A Landau-level droplet of 20 bosons at L = 20 with Gaussian repulsion: bounds from pair numbers

20 bosons in the plane are restricted to one Landau level, with orbitals of angular momentum 0, 1, 2, … and total angular momentum L = 20, which leaves 627 states. A pair of relative angular momentum m (even) has the energy V_m = (3/4)^m, as for a Gaussian potential in the lowest level. Bound the least interaction energy E.

After allowing for any numerical error, bounds are rounded outwards (lower ones down, upper ones up).

The energy is Σ V_m n_m, where n_m ≥ 0 is the mean number of pairs with that m, so conditions on the n_m bound it from below. The m of the 190 pairs sum to 20/2 times the part of L that isn't in the centre of mass, so Σ m n_m ≤ 20·20/2 = 200, a mean m ≤ 20/19. The optimum, on the convex hull of V_m, is n₀ = 90 and n₂ = 100, with V₀ = 1 and V₂ = 9/16, so E ≥ 90·1 + 100·(9/16) → 146.25.

The guiding-centre structure factor at wave number √x is a mean square. Averaged over directions, that says S(x) = 10 exp(x/2) + Σ n_m L_m(x) ≥ 0, with Laguerre's L_m. That optimum satisfies this at all 19 points tried, so nothing is gained.

From above, the best single configuration, in the orbitals 1²⁰ (exponents are occupations), has n₀, n₂, …, n₁₄ ≈ 95.00, 95.00, 0, 0, 0, 0, 0, 0 and, from all its unrounded n_m, E ≤ 148.44. Diagonalization gives 90.00, 100.00, 0.00, 0.00, 0.00, 0, 0, 0 and E ≤ 146.26. So the pair bound is already sharp, to within 10⁻⁶ before rounding.

For L = 17 to 22, the best of these methods, rerun at each L, put E in [152.81, 152.82], [150.62, 150.63], [148.43, 148.44], [146.25, 146.26], [144.06, 145.78], [142.03, 143.72]. So it falls strictly on reaching L = 18, 19, 20, 21 and 22, where the lowest state can't be a centre-of-mass excitation.